Deep tunnelling of CCl₃ in 2-bromo-1,1,1-trichloroethane

The CCl₃ group of 2-bromo-1,1,1-trichloroethane (SMILES ClC(Cl)(Cl)CBr) turns about its C–C bond. In cm⁻¹, on 2π-periodic functions,

H = −0.331 d²/dφ² + V, V = 2964(1 − cos 3φ)/2 + 63(1 − cos 6φ)/2.

V was fitted to MP2/def2-TZVP energies along a relaxed scan, and F = 0.331 comes from the reduced moment of inertia; the rounded numbers define H.

The ground state, of energy E₀, has period 2π/3. The lowest level whose state gains a phase exp(2πi/3) over that angle lies higher by δ. Bound δ without subtracting two energies. All claims are about this model, not about experiment.

Bounds on E₀, δ and the integrals M and R are rounded outwards (lower ones down, upper ones up), but the tabulated q± and ψ± to the nearest. Ratios, percentages and bounds on δ come from the printed numbers.

Put θ = 3φ, let ψ be the ground state, and write M = ∫ψ² dθ and R = ∫ψ⁻² dθ over one period. Write the other state as fψ, with f(θ + 2π) = exp(2πi/3)f(θ). Then δ = min 2.979∫ψ²|f′|²/∫ψ²|f|². Over any period f changes by √3|f|, so by Cauchy–Schwarz 3|f|² ≤ R∫ψ²|f′|², and δ ≥ 8.937/(MR). Since 4·63 < 2964, V rises all the way from θ = 0 to π, and ψ falls. Now try f = 1 + (exp(2πi/3) − 1)t, with t(θ) = R⁻¹∫₀^θ ψ⁻². It has |f|² = 1 − 3t(1 − t), and ψ²t ≤ θ/R up to π, so ∫ψ²|f|² ≥ M − 3π²/R and δ ≤ 8.937/(MR − 3π²).

A rough E₀ is enough. With c = cos θ, exp(16.3c) has local energy 753.5095 − 1433.442c + 728.4905c² ≥ 48.36, which is Barta's lower bound. The state cos^64(θ/2) has ⟨c⟩ = 64/65 and energy 2.979·64²/508 + 2964/130 + 63·129/(65·66) ≈ 24.020 + 22.800 + 1.894. So 48.36 ≤ E₀ ≤ 48.72.

Start at the barrier top with ψ = 1, ψ′ = 0, and follow ψ″ = qψ, q = (V − E₀)/2.979, into the well. By Sturm's comparison a larger q makes ψ larger. On 8 steps of 22.5°, use q₊ = (max V − 48.36)/2.979 or q₋ = (min V − 48.72)/2.979, with values of ψ± at each step's end:

θ | V | q₋ | q₊ | ψ₋ | ψ₊
180° to 157.5° | 2964.0 to 2860.4 | 943.8 | 978.7 | 86800 | 108000
157.5° to 135° | 2860.4 to 2561.4 | 843.5 | 944.0 | 8.02×10⁹ | 1.90×10¹⁰
135° to 112.5° | 2561.4 to 2102.9 | 689.6 | 843.6 | 2.54×10¹⁴ | 1.75×10¹⁵
112.5° to 90° | 2102.9 to 1545.0 | 502.3 | 689.7 | 1.83×10¹⁸ | 5.56×10¹⁹
90° to 67.5° | 1545.0 to 968.6 | 308.8 | 502.4 | 2.07×10²¹ | 4.02×10²³
67.5° to 45° | 968.6 to 465.6 | 139.9 | 308.9 | 2.68×10²³ | 4.54×10²⁶
45° to 22.5° | 465.6 to 122.0 | 24.61 | 140.0 | 3.15×10²⁴ | 5.89×10²⁸
22.5° to 0° | 122.0 to 0.0 | −16.35 | 24.73 | held | 6.96×10²⁹

The first entries are cosh(30.72π/8) and cosh(31.28π/8). ψ₋ is held constant from the step on which it would turn down, since the true ψ keeps rising. Integrating exactly, M ≤ 2∫ψ₊² ≤ 9.13×10⁵⁸ and R ≤ 2∫ψ₋⁻² ≤ 0.0652, which already proves δ ≥ 1.50×10⁻⁵⁷ cm⁻¹. The table refines the steps, and its starred rows use 48.7094 ≤ E₀ ≤ 48.7096, from 33 plane waves and a Schur complement.

steps | M | R | δ | upper/lower | time
8 | [9.68×10⁴⁸, 9.13×10⁵⁸] | [0.0639, 0.0652] | [1.50×10⁻⁵⁷, 1.45×10⁻⁴⁷] | 9.7×10⁹ | 1 ms
20 | [1.78×10⁵², 1.70×10⁵⁶] | [0.06392, 0.06412] | [8.19×10⁻⁵⁵, 7.86×10⁻⁵¹] | 9600 | 2 ms
100 | [7.38×10⁵³, 4.68×10⁵⁴] | [0.063930, 0.063945] | [2.98×10⁻⁵³, 1.90×10⁻⁵²] | 6.4 | 8 ms
500 | [1.53×10⁵⁴, 2.26×10⁵⁴] | [0.0639321, 0.0639377] | [6.18×10⁻⁵³, 9.14×10⁻⁵³] | 1.48 | 40 ms
2500 | [1.77×10⁵⁴, 1.96×10⁵⁴] | [0.0639327, 0.0639370] | [7.13×10⁻⁵³, 7.90×10⁻⁵³] | 1.11 | 200 ms
2500* | [1.77×10⁵⁴, 1.92×10⁵⁴] | [0.06393654, 0.06393685] | [7.28×10⁻⁵³, 7.90×10⁻⁵³] | 1.085 | 200 ms
20000* | [1.833×10⁵⁴, 1.851×10⁵⁴] | [0.063936669, 0.063936709] | [7.551×10⁻⁵³, 7.626×10⁻⁵³] | 1.0099 | 1.4 s

At 2500 steps the rough E₀ accounts for 22% of ln(upper/lower). In the end E₀ is known to 0.0002 cm⁻¹ and δ to 7.5×10⁻⁵⁵, or 0.99% of itself; subtraction would need both levels to 57 digits (uncertified, it gives 7.5895×10⁻⁵³). Half a tunnelling period of the CCl₃ group in 2-bromo-1,1,1-trichloroethane is about 2.2×10⁴¹ s. Mathieu's deep-well formula 17.874·√(2/π)·s^(3/4)·exp(−4√s), with s = 2964/2.979 ≈ 994.965 and the term 63(1 − cos 6φ)/2 ignored, gives 4.04×10⁻⁵², or 5.35 times the lower bound.

Gaps and ratios use the printed bounds unless stated. Intermediate decimals and uncertified values are each rounded from full precision. The final bounds are the row with 20000 steps, and the worked staircase is the first row.